Lowest subband of a wire with a stepped section with 350 meV barriers

In this cross-section the outer rectangles reach to infinity. The inner columns are 6, 5 and 4 nm wide, and the inner rows, from the top, 5, 6 and 8 nm high.

  1    2    3    4    5
  6   [7]  [8]  [9]  10
 11   12  [13] [14]  15
 16  [17] [18]  19   20
 21   22   23   24   25

Brackets mark the well material, with V = 0 and effective mass m = 0.067. Elsewhere V = 350 meV and m = 0.1. Bound the lowest level E of −∇·c∇ + V in the plane, where c = (38.1/m) meV·nm². Where is the coarse lower bound's slack?

Bounds are rounded outwards (lower ones down, upper ones up). Gaps come from the printed bounds.

In meV and nm, c = 568.7 in the well and 381.0 outside. Motion along any one column or row costs at least that line's one-dimensional lowest level ε.

line | well widths | ε ≥
column 1, 6, 11, 16, 21 | no well | 350
column 2, 7, 12, 17, 22 | 5 nm and 8 nm | 45.3
column 3, 8, 13, 18, 23 | 19 nm | 11.4
column 4, 9, 14, 19, 24 | 11 nm | 28.1
column 5, 10, 15, 20, 25 | no well | 350
row 1, 2, 3, 4, 5 | no well | 350
row 6, 7, 8, 9, 10 | 15 nm | 17.1
row 11, 12, 13, 14, 15 | 9 nm | 38.2
row 16, 17, 18, 19, 20 | 11 nm | 28.1
row 21, 22, 23, 24, 25 | no well | 350

With ε as the potential along the other axis, and the smaller c throughout, the adiabatic bound is E ≥ 35.2 by columns and 39.5 by rows. Hard walls around a 9×11 nm rectangle give E ≤ 568.7×202π²/9801 ≤ 115.7, already a bound state.

Hersch's method gives each shared border its own number p, and adds p∫ψ² over that border to the energy on one side and −p∫ψ² on the other, which changes nothing in total. Each rectangle then separates into intervals with these Robin coefficients at their ends (c∂ψ/∂n + pψ = 0), and E is at least the lowest rectangle's level. The table gives each interval's two coefficients and its ground state, with rounded constants and coordinates measured within the rectangle, and adds up the exact levels, each rounded down.

rectangle | x ends: ground state | y ends: ground state | level ≥
1 | (open, −255): exp(0.669x) | (−220, open): exp(−0.577y) | 350 − 170.7 − 127.1 = 52.2
2 | (255, −40): sin(0.105x + 0.16) | (−340, open): exp(−0.892y) | 350 + 4.1 − 303.5 = 50.6
3 | (40, 20): cos(0.170x − 0.55) | (−340, open): exp(−0.892y) | 350 + 11.0 − 303.5 = 57.5
4 | (−20, 235): sin(0.245(4−x) + 0.38) | (−350, open): exp(−0.919y) | 350 + 22.9 − 321.6 = 51.3
5 | (−235, open): exp(−0.617x) | (−240, open): exp(−0.630y) | 350 − 145.0 − 151.2 = 53.8
6 | (open, −370): exp(0.971x) | (320, 220): sin(0.413y + 0.46) | 350 − 359.4 + 64.9 = 55.5
7 | (370, −120): sinh(0.188x + 0.30) | (185, 340): sin(0.355(5−y) + 0.54) | −20.1 + 71.7 = 51.6
8 | (120, 30): cos(0.208x − 0.79) | (−20, 340): sin(0.213(5−y) + 0.34) | 24.6 + 25.7 = 50.3
9 | (−30, 340): sin(0.243(4−x) + 0.39) | (−45, 350): sin(0.174(5−y) + 0.27) | 33.5 + 17.1 = 50.6
10 | (−340, open): exp(−0.892x) | (−30, 240): sin(0.175(5−y) + 0.27) | 350 − 303.5 + 11.7 = 58.2
11 | (open, −80): exp(0.210x) | (−325, −320): cosh(0.858(6−y) − 2.3) | 350 − 16.8 − 280.7 = 52.5
12 | (80, −265): cosh(0.696x + 0.31) | (−200, −185): cosh(0.549(6−y) − 1.4) | 350 − 184.5 − 114.9 = 50.6
13 | (265, 55): sin(0.275x + 0.53) | (25, 20): cos(0.113y − 0.37) | 43.0 + 7.2 = 50.2
14 | (−55, 350): sin(0.202(4−x) + 0.32) | (200, 45): sin(0.224y + 0.57) | 23.1 + 28.5 = 51.6
15 | (−350, open): exp(−0.919x) | (290, 30): sin(0.257y + 0.33) | 350 − 321.6 + 25.1 = 53.5
16 | (open, −355): exp(0.932x) | (230, 325): sin(0.294(8−y) + 0.33) | 350 − 330.8 + 33.0 = 52.2
17 | (355, −45): sin(0.139x + 0.22) | (350, 200): sin(0.262y + 0.40) | 10.9 + 39.1 = 50.0
18 | (45, 270): sin(0.269(5−x) + 0.51) | (345, −25): sin(0.129y + 0.21) | 41.0 + 9.4 = 50.4
19 | (−270, 170): cosh(0.710(4−x) + 0.74) | (55, −200): cosh(0.525y + 0.28) | 350 − 192.0 − 105.1 = 52.9
20 | (−170, open): exp(−0.446x) | (20, −290): cosh(0.761y + 0.069) | 350 − 75.9 − 220.8 = 53.3
21 | (open, −245): exp(0.643x) | (open, −230): exp(0.604y) | 350 − 157.6 − 138.9 = 53.5
22 | (245, 20): sin(0.239x + 0.36) | (open, −350): exp(0.919y) | 350 + 21.7 − 321.6 = 50.1
23 | (−20, 330): sin(0.218(5−x) + 0.25) | (open, −345): exp(0.906y) | 350 + 18.0 − 312.5 = 55.5
24 | (−330, 335): sinh(0.866(4−x) + 2.4) | (open, −55): exp(0.144y) | 350 − 285.9 − 8.0 = 56.1
25 | (−335, open): exp(−0.879x) | (open, −20): exp(0.0525y) | 350 − 294.6 − 1.1 = 54.3

Hence E ≥ 50.0, set by rectangle 17. Subdividing tightens this. Each row below uses the optimal p on its grid for the lower bound, and Rayleigh–Ritz with piecewise biquadratic functions for the upper one. Those end in exponential tails.

parts per inner side | per open side | numbers p | lower | upper | gap/upper | time
1 | 1 | 40 | 50.66 | 54.59 | 7.2% | 9 ms
2 | 2 | 180 | 52.08 | 53.64 | 2.9% | 30 ms
4 | 4 | 760 | 52.95 | 53.37 | 0.79% | 80 ms
8 | 8 | 3120 | 53.22 | 53.33 | 0.21% | 0.4 s
16 | 17 | 13284 | 53.295 | 53.322 | 0.051% | 2.5 s

Against 53.322, the adiabatic 39.5 is 26% too low, Hersch's 50.0 is 6.2% too low, and the hard-wall value is 2.17 times as high.

With undivided rectangles, the best p makes all 25 levels equal, and their Lagrange multipliers act as probabilities. On the best trial state the 25 inequalities have a total slack of 53.322 − 50.66 ≈ 2.7. The shares, uncertified, are:

rectangle | multiplier | trial probability | slack
13 | 28.4% | 29.0% | 18.4%
18 | 17.9% | 16.2% | 23.0%
8 | 13.0% | 15.4% | 3.3%
14 | 13.9% | 14.0% | 4.8%
17 | 13.1% | 10.0% | 8.9%
9 | 6.9% | 7.9% | 0.9%
7 | 2.9% | 3.1% | 4.2%
12 | 1.4% | 1.7% | 20.0%
19 | 0.8% | 1.0% | 15.3%
the other 16 together | 1.7% | 1.7% | 1.2%